Bounds from closed walks for the mass-imbalanced Hubbard model on a two-dimensional net with 12-rings and five sites per cell at n = 1

Spin-½ electrons move on an infinite two-dimensional lattice with sites A, B, C, D and E in each cell. Each cell's bonds, with the far end's cell offset in brackets, are of four types:
  α: A–C, B–D
  β: A–D
  γ: C–E, B–E(0,1)
  δ: E–E(1,1)
Coordination numbers are 2 for A, B, C and D, and 4 for E.

  H = Σ_bonds [−t↑ T↑_ij − t↓ T↓_ij] + Σ_sites U d_i,

with T↑_ij = c†_i↑ c_j↑ + h.c., T↓_ij = c†_i↓ c_j↓ + h.c., n_i = n_i↑ + n_i↓ and d_i = n_i↑ n_i↓. Here t↑ = 1, t↓ = 0.5 and U = 2. There is n = 1 electron per site, with any magnetization, and e is the ground-state energy per site. What do closed walks prove about e and ⟨d⟩?

Bounds are rounded outwards (lower ones down, upper ones up). Gaps come from the printed bounds, as does the percentage after “at least”, which is rounded down.

The Langer–Mattis bound. The lattice is bipartite, so averaging over particle–hole conjugation makes every ⟨n_iσ⟩ = ½. Then b_iσ = (2n_i,−σ − 1)c_iσ has {b, b†} = 1 and ⟨{c, b†}⟩ = 0, so c and b obey Pauli's principle as two orbitals would. Since d = (c†b + b†c)/4 + n_σ/2, H is quadratic in them apart from U/4 per site, and a level ε of the spin-up hopping matrix gives the block [[ε, 1/3], [1/3, 0]] for spin up and 0.5 times that for spin down, with U shared in the ratio of the hoppings. Filling the negative levels gives
  e ≥ 0.5 − avg √(0.5625ε² + 0.25),
where avg is the mean over that matrix's spectrum. The Fermi sea of the mean hopping in a staggered magnetic field ±Δ has ⟨d_i⟩ = ¼ − m_i², m_i being its staggered shift of ⟨n_i↑⟩. With |U|m² ≥ 2Δm − Δ²/|U|,
  e ≤ 0.5 + Δ²/2 − avg √(0.5625ε² + Δ²).

At wave vector k the levels solve ε⁵ + (2 cos(k₁ + k₂))ε⁴ − 5ε³ − (6 cos(k₁ + k₂))ε² + 5ε + 2 cos k₂ + 2 cos(k₁ + k₂) = 0. Let w count the walks of j steps to each site. Then Σw², averaged over the start, is M_2j = avg ε^2j.
  From A (and likewise D), by j:
    1: 1 on C, D. Σw² = 2.
    2: 2 on A; 1 on B, E. Σw² = 6.
    3: 3 on C, D; 1 on E(−1,−1), B(0,−1), E(0,1), E(1,1). Σw² = 22.
    4: 6 on A, E; 4 on B; 1 on E(−2,−2), B(−1,−2), C(−1,−1), E(−1,0), D(0,−1), C(0,1), B(1,0), C(1,1), E(1,2), E(2,2). Σw² = 98.
    5: 12 on C; 10 on D; 9 on E(−1,−1), E(1,1); 7 on B(0,−1), E(0,1); 1 on 18 sites. Σw² = 522.
    6: 37 on E; 22 on A; 17 on B; 12 on E(−2,−2), E(2,2); 10 on 6 sites; 8 on D(0,−1), C(0,1); 2 on D(−1,−1), D(1,1); 1 on 22 sites. Σw² = 3188.
  From B (and likewise C), by j:
    1: 1 on D, E(0,1). Σw² = 2.
    2: 2 on B; 1 on E(−1,0), A, C(0,1), E(1,2). Σw² = 8.
    3: 5 on E(0,1); 3 on D; 1 on E(−2,−1), B(−1,−1), C(−1,0), C, A(0,1), B(1,1), C(1,2), E(2,3). Σw² = 42.
    4: 8 on E(−1,0), B, E(1,2); 6 on C(0,1); 4 on A; 1 on E(−3,−2), B(−2,−2), C(−2,−1), D(−1,−1), A(−1,0), E, D(0,1), D(1,1), A(1,2), B(2,2), C(2,3), E(3,4). Σw² = 256.
    5: 30 on E(0,1); 12 on D; 11 on E(−2,−1), E(2,3); 9 on 4 sites; 7 on A(0,1); 5 on C; 1 on 18 sites. Σw² = 1702.
  From E, by j:
    1: 1 on E(−1,−1), B(0,−1), C, E(1,1). Σw² = 4.
    2: 4 on E; 1 on E(−2,−2), B(−1,−2), C(−1,−1), D(0,−1), A, B(1,0), C(1,1), E(2,2). Σw² = 24.
    3: 7 on E(−1,−1), E(1,1); 5 on B(0,−1), C; 1 on E(−3,−3), B(−2,−3), C(−2,−2), D(−1,−2), A(−1,−1), A(0,−1), D, D(1,0), A(1,1), B(2,1), C(2,2), E(3,3). Σw² = 160.
    4: 24 on E; 10 on E(−2,−2), E(2,2); 8 on 4 sites; 6 on D(0,−1), A; 1 on 16 sites. Σw² = 1120.
    5: 50 on E(−1,−1), E(1,1); 30 on B(0,−1), C; 13 on E(−3,−3), E(3,3); 11 on 4 sites; 9 on 4 sites; 7 on A(0,−1), D; 1 on 20 sites. Σw² = 8064.
Carried on to j = 6, this gives M_2 = (2 × 2 + 2 × 2 + 4)/5 = 2.4, M_4 = (2 × 6 + 2 × 8 + 24)/5 = 10.4, M_6 = (2 × 22 + 2 × 42 + 160)/5 = 57.6, M_8 = (2 × 98 + 2 × 256 + 1120)/5 = 365.6, M_10 = 2502.4 and M_12 = 17868.8.

In x = ε², the square root has negative even derivatives and positive odd ones. So Gauss's quadrature overestimates its mean, and Radau's, with an extra node at x = 0, underestimates it.
  One Gauss node, at M_2: e ≥ 0.5 − √(0.5625 × 2.4 + 0.25) ≥ −0.7650.
  One Radau node, at M_4/M_2 = 13/3 with weight M_2²/M_4 = 36/65, and Δ = 0.7: 0.5 + 0.245 − (29/65) × 0.7 − (36/65)√(0.5625 × 13/3 + 0.49) gives e ≤ −0.5149.
More nodes are zeros of the orthogonal polynomials P_(j+1) = εP_j − a_j P_(j−1), with a_j = 2.4, 29/15, 235/87, 3027/1363, 79025/47423, ≈1.9447. Numbers marked ≈ are rounded from exact fractions, which the later steps use. Each sum is of weight × square root, and its bound is certified from unrounded values.
  Gauss, to M_6: 29x² − 204x + 188 = 0 at 1.09067 and 5.94381; 0.73021 × 0.92925 + 0.26979 × 1.89562 ≈ 1.18997, so e ≥ −0.6900.
  Radau, to M_8, Δ = 0.57: 47x² − 435x + 757 = 0 at 2.32357 and 6.93175; 0.26658 × 0.57000 + 0.58242 × 1.27746 + 0.15100 × 2.05524 ≈ 1.20631, so e ≤ −0.5438.
  Gauss, to M_10: 1009x³ − 11020x² + 28079x − 10900 = 0 at 0.47177, 3.12695 and 7.32299; 0.45180 × 0.71789 + 0.43556 × 1.41736 + 0.11264 × 2.09026 ≈ 1.17713, so e ≥ −0.6772.
  Radau, to M_12, Δ = 0.54: 2725x³ − 35061x² + 124880x − 114791 = 0 at 1.42856, 3.92497 and 7.51290; 0.19821 × 0.54000 + 0.43400 × 1.04650 + 0.27401 × 1.58095 + 0.09378 × 2.12547 ≈ 1.19374, so e ≤ −0.5479.
Walks of 16 steps give −0.6750 ≤ e ≤ −0.5489, and of 24 or 32 steps give −0.6742 ≤ e ≤ −0.5492, in <0.1 s. By Radau's rule the lower formula is at most −0.6741.

Anderson's bound instead spreads one cell of H − μN over equivalent terms of an operator h on the sites A00 B00 D00 E01 B11 E12, numbered from 1, and takes its lowest level over all particle numbers. Sites are named by position, so B10 is site B of cell (1,0). The best weights, at μ = 1, round to
  h = −T↓_23 − 0.5 T↓_13 − 0.94 T↓_24 − 0.06 T↓_56 − 0.5 T↓_46 − 2 T↑_23 − T↑_13 − 1.89 T↑_24 − 0.11 T↑_56 − T↑_46 + 0.51 d_1 + 3.49 d_3 + 4.1 d_2 − 0.1 d_5 + 1.56 d_4 + 0.44 d_6 − 0.25 n_1 − 1.75 n_3 − 2.05 n_2 + 0.05 n_5 − 0.78 n_4 − 0.22 n_6.
With 0, 1, 2, … electrons the lowest levels are about 0.00, −4.58, −6.72, −8.16, −8.75, −8.912, −8.910, −8.911, −8.74, −8.16, −6.72, −4.58, 0.00. The proved minimum gives e ≥ [−8.9119 + 1 × 5]/5 ≥ −0.7824. A separate certificate, not shown, has less rounded coefficients, and its own minimum over all particle numbers gives −0.7820.
Below, U varies, and the best bounds' gap is relative to |upper bound|.
U | Langer–Mattis | cluster | upper bound | gap
0.5 | −0.9092 | −1.0801 | −0.8888 | 2.3%
1 | −0.8175 | −0.9704 | −0.7668 | 6.6%
2 | −0.6742 | −0.7820 | −0.5492 | 23%
4 | −0.4863 | −0.5239 | −0.3173 | 53%
8 | −0.2993 | −0.2958 | −0.1658 | 78%
The cluster is better at U = 8. At large U the two formulas tend to −2.7/|U| and −1.35/|U|.

At U = 2, a matrix-product state of bond dimension 120 on independent strips improves the upper bound to −0.5822, so at least 26% of the gap between the two 32-step bounds lies on the upper side. Thus −0.6742 ≤ e ≤ −0.5822. The lower bound comes from walks of 32 steps, by a separate certificate that is not shown. Since e is concave in U with slope ⟨d⟩, the chord to U = 4 gives ⟨d⟩ ≥ (−0.4863 + 0.5822)/2 ≥ 0.047, and that to U = 0.5 gives ⟨d⟩ ≤ (−0.5822 + 0.9092)/1.5 ≤ 0.218. Uncertified, the 32-step lower bound's slope is 0.123, and the best trial state has 0.143.